Ground-state energy of a 4:1:2 mixture of vortices with Z = 1, 6 and 8 in 2 dimensions

Classical vortices of the species P, Q and R, with charges Z = 1, 6 and 8, fill a plane in the proportions 4:1:2. The pair energy is −Z_i Z_j ln r. A rigid background of charge density −1 neutralizes them, so a formula unit takes the area 26. Bound E₀, the infimum of the energy per formula unit P₄QR₂ over all periodic arrangements, with any cell.

Bounds are rounded outwards (lower ones down, upper ones up). Gaps and other differences come from the printed bounds.

Spread each charge over a disc of radius a. That can only lower the repulsions, and the smeared system's field energy is nonnegative. Undoing the self-energy and the change in the background's attraction leaves (Z²/2)(ln a − 1/4) − πZa²/4 per particle (Onsager, Lieb and Narnhofer). With one radius for all, the best area is ΣZ²/ΣZ = 168/26, so a = 1.434 and E₀ ≥ −32.72 (bounds use the unrounded a). It's better to let each cover just the background that it neutralizes, which gives Z²(½ ln a − 3/8):
species | a | bound per particle | number
P | 0.56419 | −0.661183 | 4
Q | 1.3820 | −7.676734 | 1
R | 1.5958 | −9.044614 | 2
The sum is E₀ ≥ −28.4107.

Neutral crystals can coexist as thick slabs, and their energies add. The table gives Ewald energies per particle. It has the pure crystals and the best compounds tried (overall or for this composition), whose free parameters are tuned within a range.
formula | structure type | if unmixed | change | value, at most
P | triangular | – | – | −0.660558
Q | triangular | – | – | −7.654278
R | triangular | – | – | −9.004693
PQ | checkerboard | −4.157418 | −0.0049 | −4.162315
PQ₂ | snub square | −5.323038 | −0.0032 | −5.326230
PQ₂ | double rows (b/a = 3.73) | −5.323038 | −0.0030 | −5.326028
P₆R | triangles in triangles | −1.852577 | −0.0044 | −1.856996
The lowest combination with the right composition is (3/2) R + PQ + (1/2) P₆R, with E ≤ −28.3311. Here PQ is p4mm with a = 2.646, P at (0, 0), Q at (1/2, 1/2). Here P₆R is p6mm with a = 4.021, R at (0, 0), P at (0.422, 0.844). This state is 0.0796 above the better smearing bound. Overlaps account (from unrounded values) for 0.2% (P–P), 0.5% (P–Q), 0.9% (P–R), 1.6% (Q–Q) and 9.5% (R–R), and field energy for the rest.

More generally, replace each pair energy by a smooth h_ij(r) that is no larger. If the matrix of Fourier transforms ĥ_ij(k) is positive semidefinite, the sum of h over all pairs and self-pairs is a sum of squares over k, so keeping k = 0 alone gives E₀ ≥ [Σ n_i n_j ∫(h_ij − v_ij)/26 − Σ n_i h_ii(0)]/2, where n = 4, 1, 2 and v_ij is the true pair energy. A semidefinite program takes h_ij as a Gaussian-smoothed pair energy plus a polynomial in r² times a Gaussian, and interval arithmetic verifies it. Its dual is the relaxed optimum, a set of neighbour shells (uncertified, and counted only above 0.02 neighbours) that no crystal need have. The uniform discs aren't among these functions, which is why a low degree can do worse. The table has the nearest shell of the pairs with R. Gaps are relative to ΣZ² = 168, the coupling of a formula unit.
method | R around P | R around Q | R around R | lower bound | gap | seconds (per Gaussian width)
one radius | – | – | – | −32.72 | 2.6% | –
own radii | – | – | – | −28.4107 | 0.047% | –
degree 3 | – | – | – | −28.880 | 0.33% | 1.0
degree 7 | 2.24 at 2.08 | – | 4.64 at 3.11 | −28.4060 | 0.045% | 2.8
degree 15 | 2.21 at 2.07 | 0.051 at 2.88 | 4.35 at 3.10 | −28.3787 | 0.028% | 4.2
degree 25 | 2.18 at 2.07 | 2.31 at 2.88 | 3.29 at 3.09 | −28.3772 | 0.027% | 8.2
So −28.3772 ≤ E₀ ≤ −28.3311. For comparison, R has 6 R around R at 3.04; PQ has 4 P around P at 2.65, 4 Q around P at 1.87 and 4 Q around Q at 2.65; P₆R has 2 P around P at 1.07, 2 R around P at 2.08 and 6 R around R at 4.02.

Do the species mix? For one species with Z = 1 at density 1, the same method proves an energy ε of at least −0.660558716 per particle. By scaling, a fully separated state, whatever its crystals, has E ≥ Σ n Z²(ε + ¼ ln Z) ≥ −28.3059, and the pure crystals above give E ≤ −28.3058. The combination above is lower, so mixing saves between 0.0252 and 0.0714 per formula unit.